Barta's bound for the Heisenberg model on a 9-site fragment of the body-centred cubic lattice

For 9 spins 1/2, H = Σ Sᵢ·Sⱼ over 14 bonds: 1–2, 1–3, 2–4, 2–5, 3–4, 3–5, 4–6, 4–7, 5–6, 5–7, 6–8, 6–9, 7–8, 7–9. Bound the lowest energy E with total Sᶻ = 1/2, and the step from E to the lowest energy with Sᶻ = 3/2.

Bounds are rounded outwards (lower ones down, upper ones up) unless marked “about”. Errors and the step's range come from the printed bounds.

Rotating the sublattice {2,3,6,7} by π about z (Marshall) makes every exchange element −1/2, so E ≥ min Hψ/ψ for any ψ > 0 on the 126 configurations with 4 spins down. By Lieb–Mattis the ground state has spin (5 − 4)/2 = 1/2, so E is its energy. If a counts antiparallel bonds, ψ = 1 has Hψ/ψ = 3.5 − a. As a is at most 14 and averages 14×2×4×5/(9×8) = 70/9, −10.5 ≤ E ≤ −4.277.

Take ψ = tᵃ with t = 1.3. Exchanging an antiparallel bond's spins adds −½t^(the change in a) to the diagonal energy. The worst configuration at each a:
a | configurations | down spins of the worst | Hψ/ψ
14 | 1 | {2,3,6,7} | −3.5 − ½(2t⁻³ + 4t⁻⁴ + 4t⁻⁵ + 4t⁻⁶) ≥ −5.609
12 | 3 | {1,4,5,8} | −2.5 − ½(2t⁻² + 2t⁻³ + 4t⁻⁴ + 4t⁻⁵) ≥ −4.786
11 | 2 | {1,2,6,7} | −2 − ½(t³ + 2t⁻¹ + 8t⁻⁴) ≥ −5.269
10 | 11 | {1,4,6,7} | −1.5 − ½(2t + 2 + 2t⁻¹ + 4t⁻²) ≥ −5.753
9 | 16 | {2,4,6,7} | −1 − ½(t⁵ + t + t⁻¹ + 6t⁻²) ≥ −5.667
8 | 25 | {2,3,4,6} | −0.5 − ½(t⁶ + 2 + 4t⁻¹ + t⁻²) ≥ −5.748
7 | 52 | {2,4,5,6} | −½(t³ + 4t² + 2t) ≥ −5.779
6 | 13 | {1,6,8,9} | 0.5 − ½(2t⁴ + 2t² + 2t) ≥ −5.347
4 | 3 | {1,2,3,4} | 1.5 − ½(2t⁴ + 2t³) ≥ −3.554
So E ≥ −5.779. Raising t worsens the row a = 7, and lowering it a = 10. Numerically, those values of a hold 14% and 20% of the true state's weight.

For comparison, H is the sum of the stars of 3 and 4 bonds around {2,3,6,7}, with the minima −(3 + 2)/4 and −(4 + 2)/4, so E ≥ −2×1.25 − 2×1.5 = −5.5.

The eigenvector certifies −5.29965 ≤ E ≤ −5.29964. Barta's and Rayleigh's bounds, each optimized, with parameters counted after symmetry and errors relative to that upper end:
  tᵃ (1 parameter): −5.757 (8.6%) and −5.116 (3.5%)
  a factor per bond and site (8 parameters): −5.498 (3.7%) and −5.238 (1.2%)
  + pairs at distance 2 (13 parameters): −5.412 (2.1%) and −5.289 (0.20%)
  + all pairs (13 parameters): −5.412 (2.1%) and −5.289 (0.20%)
Rayleigh's best t is about 1.321, and at its unrounded value Barta's bound is about −6.0.

With 3 spins down, such functions give [−4.368, −4.2448]. So by them alone the step lies between −4.368 + 5.289 = 0.921 and −4.2448 + 5.412 = 1.1672. That sector's eigenvector certifies [−4.25141, −4.25140], and the two eigenvectors narrow the difference to [1.04823, 1.04825].